A one-dimensional complex ABC with contact forces

The real line holds one particle A of mass 2 and charge −1, one particle B of mass 2 and charge 1 and one particle C of mass 1 and charge 6. H = Σpᵢ²/2mᵢ + Σgᵢⱼδ(xᵢ − xⱼ) over three pairs (ħ = 1), with the charges' products g(AB) = −1, g(AC) = −6 and g(BC) = 6. Is ABC stable, and where is the bottom E of its spectrum?

Decimal bounds are rounded outwards (lower ones down, upper ones up). Percentages come from the printed bounds.

A pair of reduced mass μ has the cusp exp(−κ|x|), with κ = −μg: κ(AB) = 1 × 1 = 1, κ(AC) = 6 × 2/3 = 4 and κ(BC) = −6 × 2/3 = −4. So AB is bound at −½ × 1 × 1 = −1/2 and AC is bound at −½ × 4 × 6 = −12.

Hall–Post: the internal kinetic energy is the sum of the pairs' relative ones with weights (mᵢ + mⱼ)/5, and each weight divides that pair's energy. Dropping the BC repulsion leaves E ≥ −(1/2)/(4/5) − 12/(3/5) = −165/8 = −20.62500.

Barta: E is at least the least Hψ/ψ of any positive ψ. The product ψ of the three cusps cancels every δ, and decays in each gap at the rate a = Σκ of the pairs spanning it. With vᵢ = −∂ᵢ ln ψ/mᵢ, the three orderings up to reflection have
ordering | a | v | Hψ/ψ = −Σ½mv²
ABC | 5, 0 | −5/2, 5/2, 0 | −25/4 − 25/4 = −25/2
ACB | 5, −3 | −5/2, 8, −3/2 | −25/4 − 32 − 9/4 = −81/2
BAC | −3, 0 | 3/2, −3/2, 0 | −9/4 − 9/4 = −9/2
The least value, in ACB, proves E ≥ −81/2 = −40.50000. The rate between B and AC is −3, so ψ is not normalizable and is no trial state.

The v need not be a gradient. Squaring ∂ᵢ + mᵢvᵢ proves E ≥ −max Σ½mv² whenever the separation speeds of two neighbours, before and after their exchange, add up to at least −2g: 2 for AB, 12 for AC and −12 for BC. The optimum rounds to this, with v reversed and negated in mirror images.
ordering | v | Σ½mv²
ABC | −2.19, 2.15, 0.07 | 9.42105
ACB | −2, 4, 0 | 12
BAC | 0, −2, 4 | 12
In ACB, for instance, AC has 6 + 6 = 12 with CAB and CB has −4 − 2.08 = −6.08 with ABC. Hence E ≥ −12.

For an upper bound, let the rate in a gap depend freely on the two groups that it separates: a = 4 for A–BC, 0.01 for B–AC and 4 for C–AB.
ordering | probability | v | Σ½mv² | contacts Σga
ABC | 0.0012 | −2, 0, 4 | 12.00 | −4 + 24 = 20
ACB | 0.4994 | −2, 3.99, 0.005 | 11.96 | −24 + 0.06 = −23.94
BAC | 0.4994 | −0.005, −1.995, 4 | 11.98 | −0.01 − 24 = −24.01
The unrounded entries give E ≤ −11.95000, and sums of 3, 8 and 24 such functions give −11.99970, −11.99976 and −11.99987 (0.26 s).

Against E ≤ −12, the energy of separated fragments, relative gaps are 72% for Hall–Post, 238% for Barta and 0% for the unrounded v, whose bound is −12 (4 ms). Dropping the BC repulsion lowers that to −12.595.

Thresholds are −12 for B + AC, −1/2 for C + AB and 0 for A + BC. The lower bound equals a threshold, so E = −12 exactly and nothing is bound below it.